Building a superpotential for a sum of inverse powers, one function at a time

In the continuum in three dimensions, H = −∇² + V(r) (ħ = 1, mass ½), with V(r) = −6/r + 2/r⁴. Bound the lowest level E with ℓ = 0 and with ℓ = 1 by factorizing H. Errors are relative to the binding energy.

Bounds are rounded outwards (lower ones down, upper ones up). Errors come from the printed numbers, unless stated otherwise.

For ℓ = 0 and any φ(r), let A = d/dr − 1/r + φ. On reduced radial functions H = A†A + L, where L = V + φ′ + 2φ/r − φ², so E ≥ inf L (Barta), as A†A ≥ 0. If the solution of Au = 0 has a finite norm and energy, it gives the upper bound ⟨L⟩. Maximizing inf L is a convex problem. Of 28 candidate terms, each step adds the one that does best and can be rounded and proved in interval arithmetic, with near ties going to the shorter formula. A few of the others, picked by rank, are compared with it, using unrounded and uncertified optima. The tables give each step's bounds, L at a few radii, and the time to round and prove the lower bound. Errors are measured from the middle of the node count's interval.

1. Alone, r e^(−0.04r²) leaves an error of 29%. Using r/√(4 + r²) instead would make it 1.1 times as large, and using r/(25 + r²) instead would make it 1.1 times as large. With φ = 0.64r e^(−0.04r²), L = 2/r⁴ − 6/r + 1.92e^(−0.04r²) − 0.0512r²e^(−0.04r²) − 0.4096r²e^(−0.08r²) ≥ −2.82, tightest at r ≈ 1.2 and 3.5.
2. Adding 1/r² removes 59% of the error. That gain would be 98% as large with e^(−2r), 24% with 1/(0.5 + r) and 7.8% with r/√(0.25 + r²). With φ = 0.6r e^(−0.04r²) − 0.9/r², L = 1.19/r⁴ − 6/r + 1.08e^(−0.04r²)/r + 1.8e^(−0.04r²) − 0.048r²e^(−0.04r²) − 0.36r²e^(−0.08r²) ≥ −2.45, tightest at r ≈ 1.1 and 3.7.
3. Adding r/√(1 + r²) removes 95% of the error. That gain would be 99% as large with r/(1 + r²), 92% with 1/(5 + r) and 64% with 1/r. With φ = 0.1r e^(−0.04r²) − 1.34/r² + 1.016r/√(1 + r²), L = 0.2044/r⁴ − 6/r + 2.72288/(r√(1 + r²)) + 3.048/√(1 + r²) + 0.268e^(−0.04r²)/r + 0.3e^(−0.04r²) − 0.008r²e^(−0.04r²) − 1.032256r²/(1 + r²) − 0.2032r²e^(−0.04r²)/√(1 + r²) − 0.01r²e^(−0.08r²) − 1.016r²/(1 + r²)^(3/2) ≥ −2.202, tightest at r ≈ 2.2.
4. Adding r/(4 + r²) removes 78% of the error. That gain would be 93% as large with r e^(−0.5r). With φ = 0.06r e^(−0.04r²) − 1.3724/r² + 1.293r/√(1 + r²) − 0.6826r/(4 + r²), φ′ = 0.0024(25 − 2r²)e^(−0.04r²) + 2.7448/r³ + 1.293/(1 + r²)^(3/2) + 0.6826(2 + r)(r − 2)/(4 + r²)² and L ≥ −2.1923, tightest at r ≈ 0.84, 1.7 and 3.1.

A validated node count gives −2.1895100 < E < −2.1895099.
step | lower | error | upper | error | L(0.7) | L(1.3) | L(1.9) | L(2.8) | L(5) | time
1 | −2.82 | 29% | u ∉ L² | – | 1.42 | −2.81 | −2.61 | −2.72 | −2.35 | 20 ms
2 | −2.45 | 12% | u ∉ L² | – | −0.53 | −2.35 | −2.14 | −2.31 | −2.12 | 20 ms
3 | −2.202 | 0.57% | −2.18902 | 0.022% | −2.069 | −2.196 | −2.200 | −2.196 | −2.023 | 50 ms
4 | −2.1923 | 0.13% | −2.189472 | 0.0017% | −2.1746 | −2.1902 | −2.1918 | −2.1919 | −2.1415 | 0.1 s

Refitting without one term multiplies the final unrounded error by 5.8 (r e^(−0.04r²)), 190 (1/r²), 18 (r/√(1 + r²)) and 4.2 (r/(4 + r²)). At step 4 the dual optimum (uncertified), the lowest-energy distribution that these terms can't rule out, puts probabilities 0.08, 0.62 and 0.30 at r ≈ 0.815, 1.68 and 3.14. Its ⟨r⟩ ≈ 2.05 and ⟨V⟩ ≈ −2.85 compare with the true 2.06 and −2.85.

For ℓ = 1, L = V + φ′ + 4φ/r − φ².

1. Alone, r/√(4 + r²) leaves an error of 14%. Using r e^(−0.04r²) instead would make it 1.1 times as large, and using r e^(−0.2r) instead would make it 1.2 times as large. With φ = 1.34r/√(4 + r²), L = 2/r⁴ − 6/r + 6.7/√(4 + r²) − 1.7956r²/(4 + r²) − 1.34r²/(4 + r²)^(3/2) ≥ −1.82, tightest at r ≈ 1.3 and 21. Here u = r² exp(−1.34√(4 + r²)).
2. Adding r/(4 + r²) removes 52% of the error. That gain would be about as large with r/√(25 + r²). With φ = 1.1r/√(4 + r²) + r/(4 + r²), L = 2/r⁴ − 6/r + 5.5/√(4 + r²) + 5/(4 + r²) − 1.21r²/(4 + r²) − 3.3r²/(4 + r²)^(3/2) − 3r²/(4 + r²)² ≥ −1.7, tightest at r ≈ 1.6 and 3.3. Here u = r² (4 + r²)^(−1/2) exp(−1.1√(4 + r²)).
3. Adding 1/r² removes 55% of the error. That gain would be 80% as large with e^(−2r). With φ = 0.8r/√(4 + r²) + 2r/(4 + r²) − 0.56/r², L = 1.6864/r⁴ − 1.12/r³ − 6/r + 0.896/(r√(4 + r²)) + 4/√(4 + r²) + 2.24/(r(4 + r²)) + 10/(4 + r²) − 0.64r²/(4 + r²) − 4r²/(4 + r²)^(3/2) − 8r²/(4 + r²)² ≥ −1.64, tightest at r ≈ 1.1 and 2.9.

A validated node count gives −1.59052 < E < −1.59051.
step | lower | error | upper | error | L(0.8) | L(1.6) | L(2.4) | L(3.5) | L(6) | time
1 | −1.82 | 14% | −1.33 | 16% | 0.16 | −1.73 | −1.61 | −1.64 | −1.75 | 20 ms
2 | −1.7 | 6.9% | −1.23 | 23% | 0.55 | −1.69 | −1.69 | −1.70 | −1.63 | 30 ms
3 | −1.64 | 3.1% | −1.5822 | 0.52% | −1.017 | −1.583 | −1.627 | −1.620 | −1.414 | 50 ms

At step 3 the dual optimum (uncertified), the lowest-energy distribution that these terms can't rule out, puts probabilities 0.236 and 0.764 at r ≈ 1.18 and 2.85. Its ⟨r⟩ ≈ 2.46 and ⟨V⟩ ≈ −2.54 compare with the true 2.54 and −2.49.

These factorizations alone put the excitation energy between 0.549 and 0.611.